Ising model on the trillium lattice, with J₁, J₂, J₃, J₅ and h

The infinite trillium lattice has sites (2,1,−1), (0,0,0), (−1,2,1), (1,−1,2), repeated with periods (4,0,0), (0,4,0) and (0,0,4), with metric R² = x² + y² + z². Each site has a spin σ = ±1, and H = Σ J σᵢσⱼ − Σ h σᵢ, counting each pair once, with couplings labelled by symmetry class.

class | R² | example | pairs per site
1 | 6 | (2,1,−1) to (0,0,0) | 3
2 | 14 | (0,0,0) to (3,2,1) | 6
3 | 16 | (0,0,0) to (4,0,0) | 3
5 | 30 | (0,0,0) to (−5,2,1) | 6

Bound the ground-state energy per site, E₀, for (J₁, J₂, J₃, J₅, h) = (3, 2, 3, −1, 1), (3, −1, −1, 1, 6) and (3, 2, 1, 1, 51).

With spatial averages M = ⟨σ⟩ and C = ⟨σᵢσⱼ⟩, the energy per site is E = 3J₁C₁ + 6J₂C₂ + 3J₃C₃ + 6J₅C₅ − hM. An inequality that holds in every state of a small cluster can be averaged over all the cluster's symmetry images. That makes it a linear constraint on these moments in any configuration, periodic or not. Below, a, b, c, … are the values on a cluster's sites, in order, and brackets give the classes of their pairs. Each step adds a constraint that the last optimum violates, and minimizes E again. The steps were picked from a wider search, with the final certificate known.

For (3, 2, 3, −1, 1), E = −M + 9C₁ + 12C₂ + 9C₃ − 6C₅. Term by term, E ≥ −37 at the moments (M, C₁, C₂, C₃, C₅) = (1, −1, −1, −1, 1).
On the pair a (0,0,0), b (4,0,0) [in class 3], L₁ = ⟨(1−a)(1−b)⟩ = 1 − 2M + C₃ ≥ 0. It was −2 at the last optimum; now linear programming gives E ≥ −36 at (0, −1, −1, −1, 1).
On the triangle a (0,0,0), b (4,0,0), c (2,1,3) [ac, bc in class 2; ab in 3], ⟨(a+b+c)²⟩ = 3 + 4C₂ + 2C₃ ≥ 1, as the sum is odd, so L₂ = 1 + 2C₂ + C₃ ≥ 0. It was −2; now E ≥ −24 at (0, −1, 0, −1, 1).
On (2,5,−1), (0,0,0), (4,0,0) [bc in 3; ab, ac in 5], (b+c−a)² ≥ 1 gives L₃ = 1 + C₃ − 2C₅ ≥ 0. It was −2; now E ≥ −19 at (1, −1, −1, 1, 1).
On (2,1,−1), (0,0,0) [in class 1], L₄ = ⟨(1−a)(1−b)⟩ = 1 − 2M + C₁ ≥ 0. It was −2; now E ≥ −18 at (0, −1, −1, 1, 1).
On (1,3,−2), (0,0,0), (3,2,1) [all pairs in class 2], (a+b+c)² ≥ 1 gives L₅ = 1 + 3C₂ ≥ 0. It was −2, but (0, −1, −1/3, −1/3, 1/3) still reaches −18.
On (2,1,−1), (0,0,0), (4,0,0) [ab, ac in 1; bc in 3], (a+b+c)² ≥ 1 gives L₆ = 1 + 2C₁ + C₃ ≥ 0. It was −4/3; now E ≥ −37/3 at (1/3, −1/3, −1/3, −1/3, 1/3).
On the tetrahedron a (2,1,−1), b (0,0,0), c (4,0,0), d (2,1,3) [ab, ac in 1; bd, cd in 2; ad, bc in 3], ⟨(a+b+c+d−1)²⟩ = 5 − 8M + 4C₁ + 4C₂ + 4C₃ ≥ 1, so L₇ = 1 − 2M + C₁ + C₂ + C₃ ≥ 0. It was −2/3; now E ≥ −12 at (0, −1/3, −1/3, −1/3, 1/3).
On a (2,1,−1), b (0,0,0), c (4,0,0), d (3,−2,1), e (2,1,3) [ab, ac, cd in 1; ad, bd, be, ce, de in 2; ae, bc in 3], ⟨(a+b+c+d+e)²⟩ = 5 + 6C₁ + 10C₂ + 4C₃ ≥ 1, so L₈ = 2 + 3C₁ + 5C₂ + 2C₃ ≥ 0. It was −4/3; now E ≥ −9 at (0, 0, 0, −1, 0).
The certificate is E + 9 = 3L₃ + (4/5)L₆ + (1/2)L₇ + (23/10)L₈ + (1/10)(1 + C₃), in which no term is negative. From above, a search of periodic cells suggests σ = −1 only where x − y + z ≡ 0, 6 mod 8 (8-site cell). Per cell 12 of 24, 24 of 48, 24 of 24 and 24 of 48 pairs are antiparallel, which matches the optimum, so E₀ = −9.
Relative to the ordering energy (a uniformly random configuration’s energy minus this one’s), 9, the gap went 311%, 300%, 167%, 111%, 100%, 100%, 37%, 33%, 0, and dropping one constraint reopens it to 67% (L₃), 18% (L₆), 1.5% (L₇) or 33% (L₈). For general couplings the multipliers are −3J₅ on L₃, (15J₁ − 18J₂ − h)/10 on L₆, h/2 on L₇, (12J₂ − h)/10 on L₈ and (30J₃ + 30J₅ − 15J₁ − 6J₂ − 2h)/10 on (1 + C₃). Varying J₂ alone, the proof holds for 1/12 ≤ J₂ ≤ 13/6.

For (3, −1, −1, 1, 6), E = −6M + 9C₁ − 6C₂ − 3C₃ + 6C₅. With L₁ to L₈, E ≥ −24 at (0, −1, 1, 1, −1).
On (−2,1,−1), (0,0,0), (−1,2,1) [all pairs in class 1], (a+b+c)² ≥ 1 gives L₉ = 1 + 3C₁ ≥ 0. It was −2; now E ≥ −20 at (1/3, −1/3, 1, 1, −1).
On (0,0,0), (−5,2,1) [in class 5], L₁₀ = ⟨(1−a)(1−b)⟩ = 1 − 2M + C₅ ≥ 0. It was −2/3; now E ≥ −18 at (0, −1/3, 1, 1, −1).
On a (1,3,−2), b (0,0,0), c (4,0,0), d (−1,2,1), e (3,2,1), f (1,−1,2), g (1,3,2), k (2,1,3), add these lines, whose means follow the arrows:
  bf + eg + ek → 3C₁
  ae − (ad + be + bg + cf + ck + dk + ef) → −6C₂
  −(bc + de + fg) → −3C₃
  ak + cd → 2C₅
  cg − ac → 0, in a further class 4, with R² = 22
Over 2⁸ states the least sum is −4, so L₁₁ = 4 + 3C₁ − 6C₂ − 3C₃ + 2C₅ ≥ 0. It was −8; now E ≥ −10 at (0, −1/3, 1/3, −1/3, −1).
On (0,−4,0), (4,0,0), (−1,2,1) [bc in 5; ab in a further class 6′, with R² = 32; ac in a further class 7′, with R² = 38], (b+c−a)² ≥ 1 gives 1 + C₅ − C₆′ − C₇′ ≥ 0. On the tetrahedron a (1,−1,−2), b (−4,0,0), c (0,4,0), d (1,−1,2) [ad in 3; ab, ac, bd, cd in 5; bc in 6′], ⟨(a+b+c+d−1)²⟩ = 5 − 8M + 2C₃ + 8C₅ + 2C₆′ ≥ 1, so 2 − 4M + C₃ + 4C₅ + C₆′ ≥ 0. On the tetrahedron a (0,0,0), b (4,0,0), c (−1,−2,1), d (5,−1,2) [ac, bd in 1; ab in 3; ad, bc in 5; cd in 7′], ⟨(a+b+c+d−1)²⟩ = 5 − 8M + 4C₁ + 2C₃ + 4C₅ + 2C₇′ ≥ 1, so 2 − 4M + 2C₁ + C₃ + 2C₅ + C₇′ ≥ 0. Adding these three cancels C₆′ and C₇′ and leaves L₁₂ = 5 − 8M + 2C₁ + 2C₃ + 7C₅ ≥ 0. It was −10/3; now E ≥ −88/9 at (1/9, −1/3, −7/27, 1, −7/9).
On (0,−4,0), (4,0,0), (−1,2,1) [bc in 5; ab in 6′; ac in 7′], (b+c−a)² ≥ 1 gives 1 + C₅ − C₆′ − C₇′ ≥ 0. On the tetrahedron a (−4,0,0), b (0,0,0), c (0,4,0), d (1,−1,2) [bd in 1; ab, bc in 3; ad, cd in 5; ac in 6′], ⟨(a−b+c+d−1)²⟩ = 5 − 4M − 2C₁ − 4C₃ + 4C₅ + 2C₆′ ≥ 1, so 2 − 2M − C₁ − 2C₃ + 2C₅ + C₆′ ≥ 0. On the tetrahedron a (0,0,0), b (4,0,0), c (−1,−2,1), d (5,−1,2) [ac, bd in 1; ab in 3; ad, bc in 5; cd in 7′], ⟨(a+b+c+d−1)²⟩ = 5 − 8M + 4C₁ + 2C₃ + 4C₅ + 2C₇′ ≥ 1, so 2 − 4M + 2C₁ + C₃ + 2C₅ + C₇′ ≥ 0. Adding these three cancels C₆′ and C₇′ and leaves L₁₃ = 5 − 6M + C₁ − C₃ + 5C₅ ≥ 0. It was −8/9; now E ≥ −200/21 at (5/21, −1/3, 1/63, 13/21, −11/21).
The certificate is E + 200/21 = (38/21)L₉ + (11/7)L₁₀ + L₁₁ + (1/7)L₁₂ + (2/7)L₁₃. Take σ = −1 only where z ≡ 0 mod 3 (12-site cell). Per cell 24 of 36, 32 of 72, 8 of 36 and 48 of 72 pairs are antiparallel, and the moments are (1/3, −1/3, 1/9, 5/9, −1/3), so −200/21 ≤ E₀ ≤ −28/3. The gap, (1/7)·(4/9) + (2/7)·(4/9) = 4/21, comes from L₁₂ = 4/9 and L₁₃ = 4/9. The search did not close it.
Relative to the ordering energy, 28/3, the gap went 157%, 114%, 93%, 7.1%, 4.8%, 2.0%, and dropping one constraint widens it to 22% (L₉), 3.4% (L₁₀), 79% (L₁₁), 7.1% (L₁₂) or 4.8% (L₁₃). The simpler choice of σ = −1 only where y ≡ 0 mod 2 (4-site cell) has moments (0, −1/3, −1/3, 1, −1/3), so the certificate's nonzero terms are L₁₀ = 2/3, L₁₁ = 4/3, L₁₂ = 4 and L₁₃ = 2, and it lies (11/7)·(2/3) + 4/3 + (1/7)·4 + (2/7)·2 = 74/21 above the lower bound.

For (3, 2, 1, 1, 51), E = −51M + 9C₁ + 12C₂ + 3C₃ + 6C₅. With L₁ to L₁₃, E ≥ −37 at (1, 1, −1/3, 1, 1).
On (0,0,0), (3,2,1) [in class 2], L₁₄ = ⟨(1−a)(1−b)⟩ = 1 − 2M + C₂ ≥ 0. It was −4/3; now E ≥ −51/2 at (1/2, 0, 0, 0, 0).
On a (2,1,−1), b (0,0,0), c (4,0,0), d (3,2,1), e (1,−1,2) [ab, ac, ad, be, cd in 1; ae, bd, ce, de in 2; bc in 3], ⟨(a+b+c+d+e−2)²⟩ = 9 − 20M + 10C₁ + 8C₂ + 2C₃ ≥ 1, so L₁₅ = 4 − 10M + 5C₁ + 4C₂ + C₃ ≥ 0. It was −1; now E ≥ −123/5 at (3/5, 1/5, 1/5, 1/5, 1/5).
On a (1,3,−2), b (2,1,−1), c (0,0,0), d (4,0,0), e (0,4,0), f (−1,2,1), g (3,2,1), k (1,−1,2), l (1,3,2), m (2,1,3), add:
  −d − 5a − 6(b + c + e + f + g + k + l + m) → −54M
  ab + ae + bc + bg + cf + ck + ef + el + fl + gl + gm + km + lm → 13C₁
  ac + af + ag + be + bf + bk + bl + cg + cl + cm + dk + dm + eg + fk + fm + gk → 16C₂
  al + bm + ce + fg + kl → 5C₃
  ek → C₅
  em − ad → 0, in class 4
Over 2¹⁰ states the least sum is −23, so L₁₆ = 23 − 54M + 13C₁ + 16C₂ + 5C₃ + C₅ ≥ 0. It was −12/5; now E ≥ −93/4 at (3/4, 1/2, 1/2, 1/2, 1/2).
The certificate is E + 93/4 = (3/16)L₁ + (27/16)L₄ + (87/16)L₁₀ + 3L₁₄ + (9/16)L₁₆. Take σ = −1 only where x − y − z ≡ 2 mod 8 (8-site cell). Per cell 6 of 24, 12 of 48, 6 of 24 and 12 of 48 pairs are antiparallel, which matches the optimum, so E₀ = −93/4.
Relative to the ordering energy, 93/4, the gap went 59%, 9.7%, 5.8%, 0, and dropping one constraint reopens it to 0.25% (L₁), 1.5% (L₄), 15% (L₁₀), 3.2% (L₁₄) or 5.8% (L₁₆). As C₁ = 1/2 − (5/8)L₁ − (5/8)L₄ − (1/8)L₁₀ − 2L₁₄ + (1/8)L₁₆, any configuration within ε of E₀ has 1/2 − (10/3)ε ≤ C₁ ≤ 1/2 + (2/9)ε.

The searches whose results were kept took 2 s.